The 5gδ level of CaH²⁰⁺ at R = 0.3 bohr

An electron in ℝ³ has H = −½Δ − 20/r_A − 1/r_B in atomic units, with A and B fixed 0.3 apart. In ξ = (r_A+r_B)/0.3 and η = (r_B−r_A)/0.3, 5gδ has axial angular momentum m = 2, no node in ξ and 2 nodes in η. We enclose the 5gδ eigenvalue E.

Bounds are rounded outwards (lower ones down, upper ones up). Gaps and percentages come from the printed numbers, unless stated otherwise.

At R = 0 the level is the 5g state of charge 21, at −441/50. 3dδ, 4fδ and 5gδ never cross, so at large R they end at −200/9 (n = 3 on A), −25/2 (n = 4 on A) and −8 (n = 5 on A), 5gδ with parabolic numbers n₁ = 0, n₂ = 2. The united-atom series −441/50 − (112/1375)R² estimates −8.82733, without proof.

With E = −(200/9)p², 2r_Ar_B(H−E) splits into
X = −∂(ξ²−1)∂ + 4/(ξ²−1) + p²(ξ²−1) − 6.3ξ on ξ > 1 and Y = −∂(1−η²)∂ + 4/(1−η²) + p²(1−η²) − 5.7η on |η| < 1.
Let α be X's lowest eigenvalue, and β Y's third. Both grow with p, and they cancel at the p of 5gδ. So any p and λ with α ≥ λ ≥ −β prove E ≥ −(200/9)p², and the reverse inequalities prove the reverse.

For a lower bound take p = 0.633 and λ = −20.2, and put ν = 6.3/2p = 1050/211 and x = 1.266(ξ−1). Expand in Laguerre functions, f = x e^(−x/2) Σ cₖLₖ⁽²⁾(x), whose squared norms go as the binomials C(k+2,2). X is the diagonal 2.532(k+3/2) − ν(ν−1) − 6.3, plus D†D with D = x d/dx + x/2 − 839/211, minus 2.532/(x+2.532). D†D is a sum of squares that link neighbouring k. The last term is −1 plus more squares, since f²x/(x+2.532) is the minimum of (f−d)² + xd²/2.532 over a second series d with coefficients dₖ. Dropping the squares that reach k ≥ 3 can only lower X + 20.2. It leaves a diagonal tail ≥ 4.50 and this form, exact in the proof and rounded here:
−3.089c₀² − 1.672c₁² + 11.85c₂² + (2.976c₀ + 3c₁)² + 3(1.976c₁ + 4c₂)² + (c₀ − d₀)² + 3(c₁ − d₁)² + 6(c₂ − d₂)² + 1.185(d₀ − d₁)² + 4.739(d₁ − d₂)².
Gaussian elimination, here and below on the exact form, gives the pivots 2.18 (d₀), 6.31 (c₀), 8.24 (d₁), 8.81 (c₁), 7.82 (d₂), 1.17 (c₂). Each negative one counts an eigenvalue under λ, and with no negative pivot, α ≥ −20.2.

On series Σ (2l+1)uₗPₗ⁽²⁾(η) of associated Legendre functions, Y − 20.2 has the form Σ C(l+2,4)[(2l+1)(l²+l−25.9)uₗ² + 5.7(l+3)(uₗ−uₗ₊₁)² + 0.400689(l+3)(l+4)(uₗ−uₗ₊₂)²/(2l+3)]. Dropping the squares that reach l ≥ 8 leaves a tail ≥ 46.1 and this symmetric 6×6 band matrix:
l | diagonal | to l+1 | to l+2 | pivot
2 | −69.28 | −28.5 | −1.717 | −69.3
3 | −277.7 | −171 | −9.349 | −266
4 | 5.315 | −598.5 | −30.60 | 114
5 | 3860 | −1596 | −77.67 | 792
6 | 19869 | −3591 | – | 15973
7 | 60558 | – | – | 59663
With 2 negative pivots, β ≥ 20.2 and E ≥ −(200/9)(0.633)² ≥ −8.91.

For an upper bound keep every square, but set the coefficients with k ≥ 3 or l ≥ 8 to zero, which can only raise α and β. At p = 0.627, λ = −20.4 and ν = 1050/209, X + 20.4 gives
−3.354c₀² − 2.538c₁² + 9.973c₂² + (3.024c₀ + 3c₁)² + 3(2.024c₁ + 4c₂)² + 6(1.024c₂)² + (c₀ − d₀)² + 3(c₁ − d₁)² + 6(c₂ − d₂)² + 1.196(d₀ − d₁)² + 4.785(d₁ − d₂)² + 11.96d₂²,
which is about −1.2 at (d₀, c₀, d₁, c₁, d₂, c₂) = (1, 4, −1, −3, 0, 1), so α < −20.4. Y − 20.4 gives Σ C(l+2,4)[(2l+1)(l²+l−26.1)uₗ² + 5.7(l+3)(uₗ−uₗ₊₁)² + 0.393129(l+3)(l+4)(uₗ−uₗ₊₂)²/(2l+3)]:
l | diagonal | to l+1 | to l+2 | pivot
2 | −70.32 | −28.5 | −1.685 | −70.3
3 | −284.8 | −171 | −9.173 | −273
4 | −22.29 | −598.5 | −30.02 | 83.9
5 | 3781 | −1596 | −76.21 | −407
6 | 19851 | −3591 | – | 27877
7 | 67681 | – | – | 67316
With 3 negative pivots, β < 20.4 and E < −8.73.

Keeping N Laguerre and L Legendre terms, and tuning p, gives these bounds on E. The spreads are the distances between the two bounds on α, and on β, at the true p.
N | L | α spread | β spread | lower | upper | gap/(−E) | time
0 | 0 | – | – | −14.1 | none | – | 5 ms
2 | 4 | 2 | 0.6 | −9.39 | −8.05 | 15% | 8 ms
3 | 6 | 0.1 | 0.0003 | −8.846 | −8.787 | 0.67% | 9 ms
4 | 6 | 2×10⁻⁸ | 0.0003 | −8.82677 | −8.82665 | 0.0014% | 8 ms
4 | 8 | 2×10⁻⁸ | 1×10⁻⁸ | −8.826658970 | −8.826658957 | 1.5×10⁻⁷% | 7 ms
The first row, with no squares, solves 6p + 3.15/p − 9.9225/p² = −7. With long cuts but one whole group of squares omitted, the bound is −11.9 without 5.7(1−η) (35% too low), −9.91 without D†D (12% too low), −9.13 without the differences of the dₖ (3.4% too low) and −8.923 without p²(1−η²) (1.1% too low). The estimate −8.82733 was 0.0076% too low.

Uncertified, the eigenfunctions of X and Y for 5gδ have ⟨ξ⟩ = 7.176, ⟨ξ²⟩ = 57.07, ⟨η⟩ = −0.027 and ⟨η²⟩ = 0.395. So ⟨1/r_A⟩ = (20/3)(7.176 − 0.027)/(57.07 − 0.395) = 0.841, ⟨1/r_B⟩ = (20/3)(7.176 + 0.027)/(57.07 − 0.395) = 0.847. Their unrounded values give ⟨−½Δ⟩ = 8.84 and, by the virial theorem, dE/dR = −0.040.

Changing the number of η nodes from 2, cuts that reach a gap of 0.01% before rounding give:
level | ξ, η nodes | p | N | L | E
3dδ | 0, 0 | 1.0 | 2 | 5 | [−24.103, −24.102]
4fδ | 0, 1 | 0.79 | 3 | 5 | [−13.772, −13.770]
5gδ | 0, 2 | 0.63 | 4 | 6 | [−8.8268, −8.8266]
6hδ | 0, 3 | 0.53 | 5 | 7 | [−6.1284, −6.1283]
7iδ | 0, 4 | 0.45 | 6 | 8 | [−4.5016, −4.5015]